Quantum bond vibrations in a C₁₇H₁₃⁻ skeleton with one five-membered ring and two eight-membered rings

In a Su–Schrieffer–Heeger model without Coulomb terms, 18 π electrons in all, each of spin ½, move on 17 carbon atoms, bonded along 1–2–3–4–5–6–7–8–9–10–11–1, 3–10, 5–17–16–15–14–13–12–6. The one-electron matrix h has −t on each of the 19 bonds, and each t is the coordinate of its own untruncated oscillator, with the potential (t − 1)²/κ and the quantum ω. In units of an unstrained bond's hopping, κ = 1 and ω = 0.2. Enclose the ground energy E, counted from the free oscillators' zero-point energy.

Bounds are rounded outwards (lower ones down, upper ones up), and both terms of a bond's energy are rounded so as to lower it. The tables' gaps come from the printed numbers.

At t = 1, det(x + h) = (x − 1)(x¹⁶ + x¹⁵ − 18x¹⁴ − 18x¹³ + 128x¹² + 126x¹¹ − 459x¹⁰ − 435x⁹ + 874x⁸ + 770x⁷ − 842x⁶ − 644x⁵ + 343x⁴ + 191x³ − 38x² − 12x + 2). The occupied Hückel levels are −2.370, −2.097, −1.686, −1.589, −1.365, −1.000, −0.734, −0.229, −0.166, which before rounding give −22.470. A Lewis structure that doubles 1–11, 3–4, 5–17, 6–12, 7–8, 9–10, 13–14, 15–16, at t = 2, gives E ≤ −8·3 = −24.

At any geometry the electrons' energy is at least −tr|X| + μ, with X = h − μ, and tr|X| ≤ tr(A + XA⁻¹X)/2 for every matrix A > 0. That is quadratic in the t's, so H lies above a set of softened harmonic oscillators. For μ = 0 and a diagonal A, each atom adds −A/2. A bond gains −ct², with c the mean of 1/A on its two atoms, and its ground energy is −c/(1 − κc) + (ω/2)(√(1 − κc) − 1).
A = 2.5, as in McClelland's bound, gives E ≥ −17·1.25 − 19(0.6667 + 0.0226) = −34.3467. Better, take A = 2.4 on the 13 atoms with two bonds and 2.8 on the four atoms with three bonds:
nine bonds of type 2–2: c = 5/12, 1 − κc = 7/12, energy −0.7143 − 0.0237
eight bonds of type 2–3: c = 65/168, 1 − κc = 103/168, energy −0.6311 − 0.0217
two bonds of type 3–3: c = 5/14, 1 − κc = 9/14, energy −0.5556 − 0.0199
So E ≥ −(13·2.4 + 4·2.8)/2 − 9·0.738 − 8·0.6528 − 2·0.5755 = −34.2154.

From above, relaxing the bonds to t = 1 + κp, with p the bond order, moves the levels to −3.69, −3.29, −2.75, −2.57, −2.24, −1.58, −1.14, −0.61, −0.40, at an elastic cost of 7.139. From the unrounded levels, that determinant gives E ≤ −29.389, and mixing in states with one phonon and one electron–hole pair gives E ≤ −29.543 (30 ms). The unrounded levels' HOMO–LUMO gap goes from 0.523 to 1.153. The tables give upper minus lower bound relative to the upper bound's gain over Hückel, here 7.073. The choice A = |X|, with μ at the Fermi level, makes the inequality exact at one geometry. At the relaxed one its diagonal is 2.16, 2.09, 2.39, 2.00, 2.38, 2.37, 2.02, 2.14, 2.07, 2.38, 2.10, 2.08, 2.12, 2.10, 2.10, 2.12, 2.07. The first two rows are worked above, and each later bound is a separate certificate with a full matrix A.
A | E ≥ | gap
a number | −34.3467 | 68%
by number of bonds | −34.2154 | 66%
|X| with every t ≈ 1.59 | no bound: the oscillators are unstable | undefined
|X| at the relaxed geometry | −30.280 | 10%
optimized (30 ms) | −30.211 | 9.4%

At the relaxed geometry the comparison potential touches the true one and is convex, so for classical nuclei that geometry is the global minimum (to 10⁻⁶ in energy). The optimized A leaves frequencies of 0.34 to 0.80 times ω. Against the determinant it loses 0.822, 6.5% of that in the potential's minimum and 93.5% in zero-point energy, while the phonon admixture gains 0.154. Uncertified:
bonds | Hückel p | relaxed t | mean t in the lower bound
1–2 | 0.65 | 1.65 | 1.64
1–11 | 0.65 | 1.64 | 1.63
2–3 | 0.59 | 1.61 | 1.58
3–4 | 0.52 | 1.40 | 1.47
3–10 | 0.47 | 1.53 | 1.46
4–5 | 0.68 | 1.80 | 1.70
5–6 | 0.32 | 1.26 | 1.31
5–17 | 0.56 | 1.42 | 1.46
6–7 | 0.66 | 1.80 | 1.67
6–12 | 0.57 | 1.43 | 1.48
7–8 | 0.58 | 1.41 | 1.52
8–9 | 0.71 | 1.84 | 1.73
9–10 | 0.51 | 1.38 | 1.45
10–11 | 0.59 | 1.62 | 1.59
12–13 | 0.66 | 1.81 | 1.72
13–14, 15–16 | 0.61 | 1.45 | 1.51
14–15 | 0.65 | 1.80 | 1.71
16–17 | 0.67 | 1.81 | 1.73

one change | range of relaxed t | E ≥, relaxed A | E ≥, optimized A | E ≤ | gap
ω = 0.03 | as above | −29.523 | −29.521 | −29.414 | 1.5%
ω = 0.3 | as above | −30.726 | −30.584 | −29.609 | 14%
ω = 0.5 | as above | −31.617 | −31.282 | −29.726 | 21%
ω = 1 | as above | −33.844 | −32.843 | −29.958 | 39%
κ = 0.1 | 1.03 to 1.07 | −23.269 | −23.266 | −23.176 | 13%
κ = 0.2 | 1.06 to 1.15 | −24.061 | −24.053 | −23.880 | 12%
κ = 0.3 | 1.09 to 1.22 | −24.849 | −24.833 | −24.584 | 12%
κ = 1.2 | 1.30 to 2.04 | unstable | −31.743 | −30.994 | 8.8%
κ = 1.5 | 1.36 to 2.34 | unstable | −34.054 | −33.206 | 7.9%